Free energy of the Ising antiferromagnet on the trilayer square lattice with two types of bond

The infinite trilayer square lattice has sites A, B and C in each cell (x,y). With a bare letter meaning cell 0, the bonds of type 1 are the translates of A–B, B–B(1,0), B–B(0,1) and B–C; those of type 2 are the translates of A–A(1,0), A–A(0,1), C–C(1,0) and C–C(0,1). Each site has a spin + or −, and δᵢⱼ is 1 for equal spins and 0 otherwise. The Boltzmann weight has a factor (2/3)^δᵢⱼ for each bond of type 1 and (10/11)^δᵢⱼ for each bond of type 2. Up to a shift of the energy's zero, that is H = −ΣJσᵢσⱼ with βJ₁ = −0.203 and βJ₂ = −0.048. Z sums these weights on a box of N sites with free boundaries. Bound p = lim (ln Z)/N, which is −βf per site.

Bounds are rounded outwards (lower ones down, upper ones up). Gaps and percentages come from the printed numbers.

The best product state found is uniform. By Gibbs–Bogoliubov, p is at least any state's entropy plus its mean log weight, here ln 2 + (2/3) ln(2/3) + (2/3) ln(10/11), so p ≥ 0.3592.

Order the sites by y, then x, then letter, and write the weight as a product of one factor W per site, which depends on that site and on a few earlier ones, its shield. Summing over the last site turns its W into a number R(shield), and so on backwards, so each site multiplies Z by between min R and max R. Moving a positive factor from some sites in one W to their translates in another leaves p unchanged, and can make R more even. Each site is numbered 0, and its shield 1, 2, … is the first k of its list, but always includes those before the semicolon, with which it interacts.
A: A(−1,0), A(0,−1); B(−1,0), B(0,−1), B(1,−1), B(2,−1), A(1,−1), C(−1,0), C(0,−1), B(3,−1), B(−2,0)
B: A, B(−1,0), B(0,−1); B(1,−1), B(2,−1), C(−1,0), C(0,−1), B(3,−1), B(−2,0), C(1,−1), A(1,−1)
C: B, C(−1,0), C(0,−1); C(1,−1), B(1,−1), B(−1,0), B(2,−1), A, B(3,−1), B(−2,0), C(2,−1)
Shield states are listed up to reversing all spins.

With nothing moved, only the sites that interact with site 0 matter.
A: W = (10/11)^(δ₀₁ + δ₀₂), so R(++) = 100/121 + 1 = 221/121, R(+−) = 2×10/11 = 20/11.
B: W = (2/3)^(δ₀₁ + δ₀₂ + δ₀₃), so R(+++) = 8/27 + 1 = 35/27, R(++−) = R(+−+) = R(+−−) = 4/9 + 2/3 = 10/9.
C: W = (2/3)^δ₀₁ · (10/11)^(δ₀₂ + δ₀₃), so R(+++) = 200/363 + 1 = 563/363, R(++−) = R(+−+) = 20/33 + 10/11 = 50/33, R(+−−) = 2/3 + 100/121 = 542/363.
Hence 20/11 × 10/9 × 542/363 ≤ e^(3p) ≤ 221/121 × 35/27 × 563/363, and 0.368 ≤ p ≤ 0.434.

At k = 4, move factors from 1,2 of B to 0,3 of A; 1,3 of B to 0,4 of A; 2,3 of B to 0,4 of B and 3,4 of B to 2,0 of B.
A: W = (10/11)^(δ₀₁ + δ₀₂) · (13/12)^δ₀₃ · (12/11)^δ₀₄, so R(++++) = 0.977 + 1 = 1.977, R(+++−) = 0.895 + 1.091 = 1.986, R(++−+) = 0.902 + 1.083 = 1.985, R(++−−) = 0.826 + 1.182 = 2.008, R(+−++) = R(+−−−) = 1.074 + 0.909 = 1.983, R(+−+−) = R(+−−+) = 0.985 + 0.992 = 1.977.
B: W = (2/3)^(δ₀₁ + δ₀₂ + δ₀₃) · (12/13)^δ₁₂ · (11/12)^δ₁₃ · (15/14)^(δ₀₄ − δ₂₃) · (72/73)^(δ₀₂ − δ₃₄), so R(++++) = 1.051, R(+++−) = 1.077, R(++−+) = 0.434 + 0.615 = 1.049, R(++−−) = 0.4103 + 0.6685 ≈ 1.079, R(+−++) = 1.054, R(+−+−) = 1.053, R(+−−+) = 1.076, R(+−−−) = 1.075.
C: W = (2/3)^δ₀₁ · (10/11)^(δ₀₂ + δ₀₃), so R(++++) = R(+++−) = 200/363 + 1 = 563/363, R(+−−+) = R(+−−−) = 2/3 + 100/121 = 542/363, and otherwise R = 50/33.
Hence, rounding outwards, 1.976 × 1.048 × 542/363 ≤ e^(3p) ≤ 2.009 × 1.079 × 563/363, and 0.376 ≤ p ≤ 0.405.

Next, arbitrary moved factors are optimized for each side separately, the lower one by a local search. The upper bound is then the Markov entropy decomposition, which replaces the entropy per site by that of a site given its shield. Gaps are relative to Δ = p − 0.3593, the gain over uniformly random states, which is 0.0300 at the midpoint of the best bounds.
k | shield states | p ≥ | p ≤ | gap/Δ | time
2 | 10 | 0.368 | 0.434 | 220% | 0.09 s
3 | 12 | 0.368 | 0.411 | 143% | 0.1 s
4 | 24 | 0.381 | 0.398 | 57% | 0.1 s
5 | 48 | 0.383 | 0.395 | 40% | 0.1 s
7 | 192 | 0.3869 | 0.3919 | 17% | 0.2 s
9 | 768 | 0.3880 | 0.3905 | 8.3% | 0.6 s
11 | 3,072 | 0.3887 | 0.3898 | 3.7% | 9 s

Adding B(0,−1) for A, B(1,−1) for B and C(1,−1) for C at k = 4 divides the gap by 2.5, while adding B(1,−1) for A, B(2,−1) for B and B(1,−1) for C at k = 5 removes 29% of it. The Bethe approximation, 0.3880, lies 2.3% of Δ below the best lower bound. At k = 7, the upper bound is 0.434 with nothing moved, no better with one-site factors, 0.3920 with pairs, no better with triples and 0.3919 with four-site factors, as with all factors.

The local distribution that attains the k = 11 upper bound has, uncertified, ⟨δᵢⱼ⟩ = 0.389 on type 1 and ⟨δᵢⱼ⟩ = 0.467 on type 2, against 0.500 and 0.500 in the product state. With the weight (10/11)^(δᵢⱼ) changed to w^(δᵢⱼ), the bounds on p are these.
w | product state ≥ | k = 7 ≥ | k = 7 ≤
3/4 | 0.231 | 0.267 | 0.285
5/6 | 0.301 | 0.3314 | 0.3410
7/8 | 0.333 | 0.3623 | 0.3691
10/11 | 0.359 | 0.3869 | 0.3919
11/10 | 0.486 | 0.5132 | 0.5171
6/5 | 0.544 | 0.5736 | 0.5798